Forces and potentials from energy bounds for ¹Σg⁺, ³Σu⁺ and ¹Σu⁺ in Ne₂¹⁸⁺ at R = 0.8 bohr

Two electrons move in the continuum around fixed nuclei: Ne(1) and Ne(2) are a distance R apart, where R = 0.8. In atomic units Ĥ = h₁ + h₂ + 1/r₁₂, with h = −∇²/2 − 10/r_Ne(1) − 10/r_Ne(2). Energies omit the nuclear repulsion, 100/0.8 = 125. The point group is D∞h, of whose rotations about the z axis only multiples of 45° are used to sort the states. In each of the sectors ¹Σg⁺ (totally symmetric), ³Σu⁺ (transforming like z) and ¹Σu⁺, the levels are E₀ ≤ E₁ ≤ …, with each multiplet counted once. What does an enclosure of E₀ prove about the exact state?

Bounds are rounded outwards (lower ones and ρ down, upper ones up), and the factor 2λ + 2c − s is rounded up. Relative widths come from the printed numbers.

Certified lower bounds on the levels of h include −62.759 (1σg), −62.363 (1σu), −29.852 (2σg) and −22.178 (3σg). Their sums bound the levels of Ĥ, as the repulsion is positive. Bazley's projection, 1/r₁₂ ≥ (Q r₁₂ Q)⁻¹ with Q spanned by the pairs of 25 orbitals, restores part of it:

sector | some low configurations without repulsion | Bazley's E₀ ≥ | Bazley's E₁ ≥
¹Σg⁺ | (1σg)² −125.518, (1σu)² −124.726, 1σg 2σg −92.611 | −123.892 | −119.696
³Σu⁺ | 1σg 1σu −125.122, 1σu 2σg −92.215, 1σu 3σg −84.541 | −123.850 | −90.177
¹Σu⁺ | 1σg 1σu −125.122, 1σu 2σg −92.215, 1σu 3σg −84.541 | −119.741 | −89.934

A normalized ψ of K correlated Gaussians has λ = ⟨Ĥ⟩ and r = (Ĥ − λ)ψ. Even with half its kinetic energy, h is certified to stay above −132. So with T the electrons' kinetic energy and any s > 0, Ĥ + c ≥ (T + s)/2 for c = 264 + s/2. Given ρ ≤ E₁ and μ ≥ ⟨r|(Ĥ + c)⁻¹|r⟩, the weighted Temple inequality bounds λ − E₀ by ε = μ(ρ + c)/(ρ − λ). Where Bazley's bound on E₀ is closer, ε is the distance to that. The part χ of ψ orthogonal to the exact state lies above ρ and has ⟨χ|Ĥ − E₀|χ⟩ ≤ ε, so ‖χ‖² ≤ b = ε/(ρ − λ) and ⟨χ|T|χ⟩ ≤ τ = 2ε + (2λ + 2c − s)b. By hydrogen's inequality ⟨χ|1/r|χ⟩ ≤ ‖χ‖‖∇χ‖, its 1/r₁₂ is at most √(bτ), and its Σ1/r over both electrons twice that. For an operator A ≥ 0, √⟨A⟩ obeys the triangle inequality, so the exact mean lies between the two values (√⟨ψ|A|ψ⟩ ± √⟨χ|A|χ⟩)², once the larger is divided by 1 − b. Each step is rounded outwards, with μ covering the rounding of λ, and each ± has one more unit in its last digit for the rounding of the root before it.

¹Σg⁺ has ρ = −119.7, s = 50 and c = 289. Some smaller bases give:

K | λ | μ | ε | b | τ | √(T in ψ) ± √τ | exact T
16 | −123.870 | 0.0276 | 0.022 | 0.00528 | 1.53 | 9.97 ± 1.25 | [76, 127]
32 | −123.8801 | 0.00180 | 0.0119 | 0.00285 | 0.823 | 9.964 ± 0.909 | [81, 119]
64 | −123.88080 | 8.14×10⁻⁵ | 0.00330 | 0.000790 | 0.228 | 9.964 ± 0.479 | [89, 110]

At K = 128 (19 s), λ = −123.880827 and μ = 7.18×10⁻⁶. Rounding up, ε = 0.000291, b = 0.000291/4.180827 = 6.97×10⁻⁵, τ = 2·0.000291 + 280.24·6.97×10⁻⁵ = 0.0202 and √(bτ) = 0.00119.

A | mean in ψ | its root ± √(bound in χ) | exact mean | relative width
T | 99.2753 | 9.964 ± 0.144 | [96.4, 102.2] | 5.8%
1/r₁₂ | 1.30441 | 1.1421 ± 0.0346 | [1.22, 1.39] | 13%
Σ1/r_Ne(1) | 11.22302 | 3.3501 ± 0.0489 | [10.89, 11.56] | 6.0%

³Σu⁺ has ρ = −90.18, s = 50 and c = 289. Some smaller bases give:

K | λ | μ | ε | b | τ | √(T in ψ) ± √τ | exact T
8 | −123.810 | 0.0786 | 0.040 | 0.00119 | 0.414 | 9.987 ± 0.645 | [87, 114]
16 | −123.8413 | 0.00657 | 0.0087 | 0.000259 | 0.0901 | 9.987 ± 0.302 | [93, 106]
32 | −123.84380 | 0.000432 | 0.00256 | 7.61×10⁻⁵ | 0.0265 | 9.987 ± 0.164 | [96.4, 103.1]

At K = 64 (6.0 s), λ = −123.843965 and μ = 1.87×10⁻⁵. Rounding up, ε = 0.000111, b = 0.000111/33.663965 = 3.30×10⁻⁶, τ = 2·0.000111 + 280.32·3.30×10⁻⁶ = 0.00115 and √(bτ) = 6.17×10⁻⁵.

A | mean in ψ | its root ± √(bound in χ) | exact mean | relative width
T | 99.74507 | 9.9872 ± 0.0341 | [99.0, 100.5] | 1.5%
1/r₁₂ | 1.272182 | 1.12791 ± 0.00787 | [1.254, 1.291] | 2.9%
Σ1/r_Ne(1) | 11.24306 | 3.3531 ± 0.0113 | [11.16, 11.32] | 1.4%

¹Σu⁺ has ρ = −89.94, s = 50 and c = 289. Some smaller bases give:

K | λ | μ | ε | b | τ | √(T in ψ) ± √τ | exact T
16 | −119.0379 | 0.0134 | 0.0917 | 0.00316 | 1.10 | 9.67 ± 1.06 | [74, 116]
32 | −119.04357 | 0.00129 | 0.00883 | 0.000304 | 0.106 | 9.672 ± 0.327 | [87, 101]
64 | −119.044044 | 6.86×10⁻⁵ | 0.000470 | 1.62×10⁻⁵ | 0.00564 | 9.6715 ± 0.0752 | [92.0, 95.0]

At K = 128 (17 s), λ = −119.0440665 and μ = 7.66×10⁻⁶. Rounding up, ε = 0.0000524, b = 0.0000524/29.1040665 = 1.81×10⁻⁶, τ = 2·0.0000524 + 289.92·1.81×10⁻⁶ = 0.000630 and √(bτ) = 3.38×10⁻⁵.

A | mean in ψ | its root ± √(bound in χ) | exact mean | relative width
T | 93.53819 | 9.6715 ± 0.0252 | [93.05, 94.03] | 1.0%
1/r₁₂ | 5.915314 | 2.43214 ± 0.00583 | [5.886, 5.944] | 0.98%
Σ1/r_Ne(1) | 10.924878 | 3.30528 ± 0.00824 | [10.87, 10.98] | 1.0%

The total energy E is E₀ ∈ [λ − ε, λ] plus the centres' own 125. The virial theorem gives the force on a uniform stretch, −R dE/dR = E + ⟨T⟩:

state | E | E + ⟨T⟩ | dE/dR | the frame tends to
¹Σg⁺ | [1.1188, 1.1192] | [97.5188, 103.3192] | [−129.2, −121.8] | expand
³Σu⁺ | [1.1559, 1.1561] | [100.1559, 101.6561] | [−127.1, −125.1] | expand
¹Σu⁺ | [5.9558, 5.9560] | [99.0058, 99.9860] | [−125.0, −123.7] | expand

The exact means are ordered (with chains of overlapping ones in braces) as follows.
T: ¹Σu⁺ < {¹Σg⁺, ³Σu⁺}
1/r₁₂: {¹Σg⁺, ³Σu⁺} < ¹Σu⁺
Σ1/r_Ne(1): {¹Σu⁺, ¹Σg⁺, ³Σu⁺}, where ¹Σu⁺ lies below ³Σu⁺